A two-dimensional donor in a disc with a magnetic field, a flux line and a Neumann wall: Temple and Lehmann bounds

In effective atomic units, H = ½(−i∇ + A)² − 2/r acts in the 2D continuum region r < 5, with ∂ψ/∂r = 0 at r = 5. The vector potential A_φ = 0.125r + (1/3)/r describes a uniform field B = 0.25 and a line of 1/3 flux quanta at the centre. States go as e^(imφ). The wave function is regular at r = 0. Enclose E, the second level with m = −2. Levels are counted within that sector.

Bounds, including intermediate ones, are rounded outwards (lower ones down, upper ones up). Gaps and percentages come from the printed numbers.

If E < ρ ≤ E₃, the third level, then (H − E)(H − ρ) ≥ 0. That gives Temple's E ≥ ⟨H⟩ − variance/(ρ − ⟨H⟩) whenever ⟨H⟩ < ρ. Here ½(m/r + A_φ)² = (25/18)/r² − 5/24 + 0.0078125r², so the kinetic energy has angular momentum 5/3. A polynomial with two nodes whose local energy Hψ/ψ is proved to exceed 0.645 shows that E₃ does too. Rounding down, take ρ = 0.64.

Put r = 5x and write the radial function as r^(5/3) f(x). On 0 < x < 1,
  Hf = [−192x f″ − 832f′ − (3840 + 2000x − 1875x³)f]/(9600x).
The measure is x^(13/3) dx, and f needs f′(1) = −(5/3)f(1). The first three basis functions are
  f₁ = 8 − 5x,  Hf₁ = −(83/30)/x + 1/3 + (25/24)x + (25/16)x² − (125/128)x³
  f₂ = 11x − 8x²,  Hf₂ = −(143/150)/x − 202/75 + (109/120)x + (5/3)x² + (275/128)x³ − (25/16)x⁴
  f₃ = 14x² − 11x³,  Hf₃ = −224/75 − (71/50)x + (89/60)x² + (55/24)x³ + (175/64)x⁴ − (275/128)x⁵
i, j | ⟨fᵢ, fⱼ⟩ | ⟨fᵢ, Hfⱼ⟩ | ⟨Hfᵢ, Hfⱼ⟩
1, 1 | 1161/418 | −64212237/48688640 | ≈0.727097156
1, 2 | 5157/2090 | −18334233/16586240 | ≈0.600609949
2, 2 | 783/350 | ≈−0.931408494 | ≈0.502948622
1, 3 | 16983/7700 | ≈−0.941905464 | ≈0.511247607
2, 3 | 44091/21700 | ≈−0.793743715 | ≈0.435832271
3, 3 | 1971/1054 | ≈−0.672220501 | ≈0.387567403

The 2×2 secular equation ε² + 0.657618ε + 0.0517932 ≈ 0 has roots −0.56613 and −0.091486 (rounded up), so E ≤ −0.091486. Lehmann's vector, which maximizes the Temple bound, is near
  f = 4f₁ − 5f₂ = 32 − 75x + 40x²,
  Hf = −(63/10)/x + 74/5 − (3/8)x − (25/12)x² − (1875/128)x³ + (125/16)x⁴,
with ⟨H⟩ ≈ −0.1024 and variance 0.09901. Subtracting 0.09901/0.7424 ≈ 0.1334 gives E ≥ −0.236.
The 3×3 secular equation ε³ − 0.0390944ε² − 0.542109ε − 0.0987127 ≈ 0 has roots −0.59386, −0.19964 and 0.83260 (rounded up), so E ≤ −0.19964. Lehmann's vector is near
  f = 7f₁ − 12f₂ + 4f₃ = 56 − 167x + 152x² − 44x³,
  Hf = −(1189/150)/x + 1703/75 − (5573/600)x − (751/240)x² − (9005/384)x³ + (475/16)x⁴ − (275/32)x⁵,
with ⟨H⟩ ≈ −0.1644 and variance 0.04046. Subtracting 0.04046/0.8044 ≈ 0.0503 gives E ≥ −0.2147.

More polynomials close the gap, which is given relative to Δ = E₃ − E ≈ 0.857:
functions | Ritz upper | Temple with Ritz's vector | Lehmann lower | gap/Δ | seconds
2 | −0.09 | −0.25 | −0.24 | 0.18 | 0.003
3 | −0.199 | −0.233 | −0.214 | 0.018 | 0.003
4 | −0.2111 | −0.2135 | −0.2131 | 0.0023 | 0.005
5 | −0.211532 | −0.211569 | −0.211544 | 1.4e-5 | 0.006
7 | −0.211536104 | −0.211536153 | −0.211536142 | 4.4e-8 | 0.01

At ρ = 0.64, raising the lower bound from −0.214 to −0.211536142 closes 16% of the 3-function gap.

Local-energy bounds on the lowest level at five values of m:
m | lower | upper
1 | −0.39861 | −0.39860
0 | −2.83503 | −2.83502
−1 | −1.54327 | −1.54326
−2 | −0.59948 | −0.59947
−3 | −0.43956 | −0.43955
So E lies above the lowest levels of m = 1, 0, −1, −2 and −3.